Local energies for Rydberg atoms with blockade on a star with five arms

The bonds ⟨ij⟩ are 1–2, 1–3, 1–4, 1–5, 1–6. Each atom is 0 or 1 (excited, at energy δ), and bonded atoms are never both excited. Each allowed flip has amplitude −g. Enclose the lowest eigenvalue E₀ for
  (a) g = 1; δ = 1
  (b) g = 3; δ = 1
  (c) g = 1 on site 1 and 2 elsewhere; δ = 2 on site 1 and −4 elsewhere

Bounds are rounded outwards (lower ones down, upper ones up). Percentages come from the rounded numbers as printed.

(a) No off-diagonal element is positive, so by Perron–Frobenius some ground state is nonnegative and has every symmetry. Up to the site permutations (2 3 4 5 6) and (2 3), the amplitudes (with their weights) are ψ₁ on 000000 (1), ψ₂ on 100000 (1), ψ₃ on 010000 (5), ψ₄ on 011000 (10), ψ₅ on 011100 (10), ψ₆ on 011110 (5), ψ₇ on 011111 (1). The weight w counts the configurations that share an amplitude. H is symmetric for the squared norm Σ wψ², and ⟨H⟩ = Σ wψ(Hψ)/Σ wψ². On the amplitudes, H acts as
  (Hψ)₁ = −ψ₂ − 5ψ₃
  (Hψ)₂ = −ψ₁ + ψ₂
  (Hψ)₃ = −ψ₁ + ψ₃ − 4ψ₄
  (Hψ)₄ = −2ψ₃ + 2ψ₄ − 3ψ₅
  (Hψ)₅ = −3ψ₄ + 3ψ₅ − 2ψ₆
  (Hψ)₆ = −4ψ₅ + 4ψ₆ − ψ₇
  (Hψ)₇ = −5ψ₆ + 5ψ₇
The row sums are −6, 0, −4, −3, −2, −1, 0, so E₀ ≥ −6 (Gershgorin).

For any positive ψ, the lowest level is a weighted average of the entry-by-entry ratios Hψ/ψ, as the overlap of ψ with that nonnegative ground state shows. So the least ratio is a lower bound (Barta), while ⟨H⟩ is an upper bound. ψ = (6, 2, 4, 3, 2, 2, 2) gives Hψ = (−22, −4, −14, −8, −7, −2, 0), with ratios of about −3.67, −2, −3.5, −2.67, −3.5, −1, 0. The least gives E₀ ≥ −11/3 ≥ −3.6667, and ⟨H⟩ = (−132 − 8 − 280 − 240 − 140 − 20)/(36 + 4 + 80 + 90 + 40 + 20 + 4) = −410/137 ≤ −2.9927.

ψ = (19, 5, 11, 7, 5, 4, 3) gives Hψ = (−60, −14, −36, −23, −14, −7, −5), with ratios of about −3.16, −2.8, −3.27, −3.29, −2.8, −1.75, −1.67. The least gives E₀ ≥ −23/7 ≥ −3.2858, and ⟨H⟩ = (−1140 − 70 − 1980 − 1610 − 700 − 140 − 15)/(361 + 25 + 605 + 490 + 250 + 80 + 9) = −87/28 ≤ −3.1071.

ψ = (74, 18, 43, 26, 16, 10, 7) gives Hψ = (−233, −56, −135, −82, −50, −31, −15), with ratios of about −3.15, −3.11, −3.14, −3.15, −3.125, −3.1, −2.14. The least gives E₀ ≥ −41/13 ≥ −3.1539, and ⟨H⟩ = (−17242 − 1008 − 29025 − 21320 − 8000 − 1550 − 105)/(5476 + 324 + 9245 + 6760 + 2560 + 500 + 49) ≤ −3.1408.

Hence −3.1539 ≤ E₀ ≤ −3.1408, a gap of 0.42% of the trial energy's depth below the best unsymmetrized configuration (at 0). Numerically (uncertified) E₀ ≈ −3.1411, so the lower bound has 98% of the slack.

(b) Now
  (Hψ)₁ = −3ψ₂ − 15ψ₃
  (Hψ)₂ = −3ψ₁ + ψ₂
  (Hψ)₃ = −3ψ₁ + ψ₃ − 12ψ₄
  (Hψ)₄ = −6ψ₃ + 2ψ₄ − 9ψ₅
  (Hψ)₅ = −9ψ₄ + 3ψ₅ − 6ψ₆
  (Hψ)₆ = −12ψ₅ + 4ψ₆ − 3ψ₇
  (Hψ)₇ = −15ψ₆ + 5ψ₇
The row sums are −18, −2, −14, −13, −12, −11, −10, so E₀ ≥ −18.

ψ = (6, 2, 5, 4, 4, 4, 4) gives Hψ = (−81, −16, −61, −58, −48, −44, −40), with ratios −13.5, −8, −12.2, −14.5, −12, −11, −10. The least gives E₀ ≥ −29/2 = −14.5, and ⟨H⟩ = (−486 − 32 − 1525 − 2320 − 1920 − 880 − 160)/(36 + 4 + 125 + 160 + 160 + 80 + 16) = −7323/581 ≤ −12.6041.

ψ = (20, 5, 16, 13, 11, 10, 9) gives Hψ = (−255, −55, −200, −169, −144, −119, −105), with ratios of about −12.75, −11, −12.5, −13, −13.09, −11.9, −11.67. The least gives E₀ ≥ −144/11 ≥ −13.0910, and ⟨H⟩ = (−5100 − 275 − 16000 − 21970 − 15840 − 5950 − 945)/(400 + 25 + 1280 + 1690 + 1210 + 500 + 81) ≤ −12.7419.

ψ = (67, 15, 54, 45, 38, 32, 27) gives Hψ = (−855, −186, −687, −576, −483, −409, −345), with ratios of about −12.76, −12.4, −12.72, −12.8, −12.71, −12.78, −12.78. The least gives E₀ ≥ −64/5 = −12.8, and ⟨H⟩ = (−57285 − 2790 − 185490 − 259200 − 183540 − 65440 − 9315)/(4489 + 225 + 14580 + 20250 + 14440 + 5120 + 729) ≤ −12.7531.

Hence −12.8 ≤ E₀ ≤ −12.7531, a gap of 0.37% of the trial energy's depth below the best unsymmetrized configuration (at 0). Numerically E₀ ≈ −12.7533, so the lower bound has over 99% of the slack.

(c) Now
  (Hψ)₁ = −ψ₂ − 10ψ₃
  (Hψ)₂ = −ψ₁ + 2ψ₂
  (Hψ)₃ = −2ψ₁ − 4ψ₃ − 8ψ₄
  (Hψ)₄ = −4ψ₃ − 8ψ₄ − 6ψ₅
  (Hψ)₅ = −6ψ₄ − 12ψ₅ − 4ψ₆
  (Hψ)₆ = −8ψ₅ − 16ψ₆ − 2ψ₇
  (Hψ)₇ = −10ψ₆ − 20ψ₇
The row sums are −11, 1, −14, −18, −22, −26, −30, so E₀ ≥ −30.

ψ = (1, 1, 1, 1, 2, 3, 6) gives Hψ = (−11, 1, −14, −24, −42, −76, −150), with ratios of about −11, 1, −14, −24, −21, −25.33, −25. The least gives E₀ ≥ −76/3 ≥ −25.3334, and ⟨H⟩ = (−11 + 1 − 70 − 240 − 840 − 1140 − 900)/(1 + 1 + 5 + 10 + 40 + 45 + 36) = −1600/69 ≤ −23.1884.

ψ = (1, 1, 1, 1, 2, 4, 9) gives Hψ = (−11, 1, −14, −24, −46, −98, −220), with ratios of about −11, 1, −14, −24, −23, −24.5, −24.44. The least gives E₀ ≥ −49/2 = −24.5, and ⟨H⟩ = (−11 + 1 − 70 − 240 − 920 − 1960 − 1980)/(1 + 1 + 5 + 10 + 40 + 80 + 81) = −2590/109 ≤ −23.7614.

ψ = (2, 1, 3, 6, 14, 33, 79) gives Hψ = (−31, 0, −64, −144, −336, −798, −1910), with ratios of about −15.5, 0, −21.33, −24, −24, −24.18, −24.18. The least gives E₀ ≥ −266/11 ≥ −24.1819, and ⟨H⟩ = (−62 − 960 − 8640 − 47040 − 131670 − 150890)/(4 + 1 + 45 + 360 + 1960 + 5445 + 6241) ≤ −24.1364.

Hence −24.1819 ≤ E₀ ≤ −24.1364, a gap of 1.1% of the trial energy's depth below the best unsymmetrized configuration (at −20). Numerically E₀ ≈ −24.1421, so the lower bound has 87% of the slack.